Casimir bounds for a Heisenberg magnet on an infinite decorated chain of four sites per cell

Site i has spin sᵢ and spin vector Sᵢ (ħ = 1). H is the sum of h over all shifts of the site numbers by multiples of 4. Enclose the ground-state energy per cell, e₀, for
  (a) h = 3S₁·S₂ + S₂·S₄ + 4S₂·S₆ + 4S₃·S₄ + 4S₃·S₆ + S₃·S₇ + 3S₄·S₅, with all spins 1/2
  (b) h = 2S₁·S₂ + 2S₂·S₄ + 5S₂·S₆ + S₃·S₄ + 2S₃·S₆ + S₃·S₇ + 5S₄·S₅, with spin 1/2 on sites 1, 2 and 3; 1 on site 4
  (c) h = S₁·S₂ + S₂·S₄ + S₂·S₆ + S₃·S₄ + S₃·S₆ + S₃·S₇ + S₄·S₅, with spin 3/2 on sites 1, 2 and 3; 1/2 on site 4

Bounds are rounded outwards (lower ones down, upper ones up). Percentages come from the rounded numbers as printed.

(a) Giving each term its own lowest eigenvalue, e₀ ≥ −15. Larger blocks can do better, and the addition of angular momenta solves some of them. Translates of a term count as the same term.

If the spins of two groups of sites add up to p ≥ q, the scalar product of their spin vectors is at least −q(p + 1). Allowing stars (a site with some of its neighbours), write h as the sum of the left sides in
  S₆·(S₃ + S₅) ≥ −(1/2)·2 = −1
  S₆·(S₂ + S₃ + S₅ + S₁₀) ≥ −(1/2)·3 = −3/2
  S₆·(S₂ + S₃ + S₅ + S₈ + S₁₀) ≥ −(1/2)·(7/2) = −7/4
  (1/2)S₃·(S₄ + S₆) ≥ −(1/2)·(1/2)·2 = −1/2
  (1/2)S₇·(S₃ + S₈ + S₁₀ + S₁₁) ≥ −(1/2)·(1/2)·3 = −3/4
  3S₄·(S₃ + S₅) ≥ −3·(1/2)·2 = −3
The shared terms add up: 1 + 1 + 1 + 1/2 + 1/2 = 4 for S₃·S₆; 1 + 1 + 1 = 3 for S₁·S₂; 1·2 + 1·2 = 4 for S₂·S₆; 1/2 + 1/2 + 3 = 4 for S₃·S₄; (1/2)·2 = 1 for S₃·S₇. So e₀ ≥ −17/2 = −8.5. Allowing bipartite blocks (two groups with every bond between them) gains nothing.

For an upper bound, take the state, repeated every four sites, with
  S₃ + S₅ (spin 1) and S₄ + S₆ (spin 1) coupled to spin 0, with scalar product −2
In a group of sites at its largest spin p, Sᵢ acts as sᵢ/p times the group's spin, and an inner bond gives sᵢsⱼ. A bond between separate factors of the state gives ⟨Sᵢᶻ⟩⟨Sⱼᶻ⟩. This gives ⟨h⟩ = 3·(−1/2) + 4·(−1/2) + 4·(−1/2) + 3·(−1/2) = −7.

Hence −8.5 ≤ e₀ ≤ −7, a gap of 21% of the trial energy's depth below the spectrum's mean (at 0). A ring of 12 sites gives −7.472 (uncertified).

(b) Term by term, e₀ ≥ −31/2.

Allowing stars, write h as the sum of the left sides in
  (9/2)S₅·S₄ ≥ −(9/2)·(1/2)·2 = −9/2
  (1/2)S₆·(S₂ + S₁₀) ≥ −1/2
  2S₆·(S₂ + S₃ + S₅ + S₈ + S₁₀) ≥ −2·(1/2)·4 = −4
  (1/2)S₇·(S₃ + S₈ + S₁₁) ≥ −3/4
  (1/2)S₄·(S₃ + S₅) ≥ −(1/2)·1·2 = −1
Here 9/2 + 1/2 = 5 for S₄·S₅; (1/2)·2 + 2·2 = 5 for S₂·S₆; (1/2)·2 = 1 for S₃·S₇; 1/2 + 1/2 = 1 for S₃·S₄. So e₀ ≥ −43/4 = −10.75. Allowing bipartite blocks gains nothing.

For an upper bound, take the state, repeated every eight sites, with
  S₄ and S₃ + S₅ (spin 1) coupled to spin 0, with scalar product −2
  S₆ + S₇ + S₉ (spin 3/2) and S₈ + S₁₀ (spin 3/2) coupled to spin 0, with scalar product −15/4
Two cells give e₀ ≤ [2·(−5/12) − 1 + 5·(−1) + 2·(−5/6) + 5·(−5/12) − 5/6 + 2·(−5/12) + 5·(−5/6)]/2 = −197/24 ≤ −8.2083.

Hence −10.75 ≤ e₀ ≤ −8.2083, a gap of 31% of the trial energy's depth below the spectrum's mean (at 0). A ring of 12 sites gives −8.824.

(c) Term by term, e₀ ≥ −75/4.

Allowing stars, write h as the sum of the left sides in
  (1/2)S₅·(S₄ + S₆) ≥ −(1/2)·(3/2)·3 = −9/4
  (1/2)S₆·(S₂ + S₃ + S₅ + S₈ + S₁₀) ≥ −(1/2)·(3/2)·(15/2) = −45/8
  (1/2)S₇·(S₃ + S₈ + S₁₀ + S₁₁) ≥ −(1/2)·(3/2)·6 = −9/2
  (1/2)S₄·(S₂ + S₃ + S₅) ≥ −(1/2)·(1/2)·(11/2) = −11/8
Here 1/2 + 1/2 = 1 for S₄·S₅, S₁·S₂, S₃·S₆, S₂·S₄, S₃·S₄; (1/2)·2 = 1 for S₂·S₆, S₃·S₇. So e₀ ≥ −55/4 = −13.75. Allowing bipartite blocks gains nothing.

For an upper bound, take the state, repeated every eight sites, with
  S₆ + S₇ + S₉ (spin 9/2) and S₈ coupled to spin 4 up, with scalar product −11/4 and ⟨S₆ᶻ⟩ = ⟨S₇ᶻ⟩ = ⟨S₉ᶻ⟩ = 22/15, ⟨S₈ᶻ⟩ = −2/5
  S₂ᶻ = S₃ᶻ = S₅ᶻ = −3/2, S₄ᶻ = 1/2
The moments follow from a rule: if spins p and q are coupled to total spin S with Sᶻ = S, the first has the mean z component [S(S+1) + p(p+1) − q(q+1)]/(2S + 2). Two cells give e₀ ≤ [(22/15)·(−3/2) + (−3/2)·(1/2) + (−3/2)·(22/15) + (−3/2)·(1/2) + (−3/2)·(22/15) + (−3/2)·(22/15) + (1/2)·(−3/2) + (−3/2)·(22/15) − 11/12 + (22/15)·(−3/2) − 11/12 + (22/15)·(−3/2) + (22/15)·(−3/2) − 11/12]/2 = −113/10 = −11.3.

Hence −13.75 ≤ e₀ ≤ −11.3, a gap of 22% of the trial energy's depth below the spectrum's mean (at 0).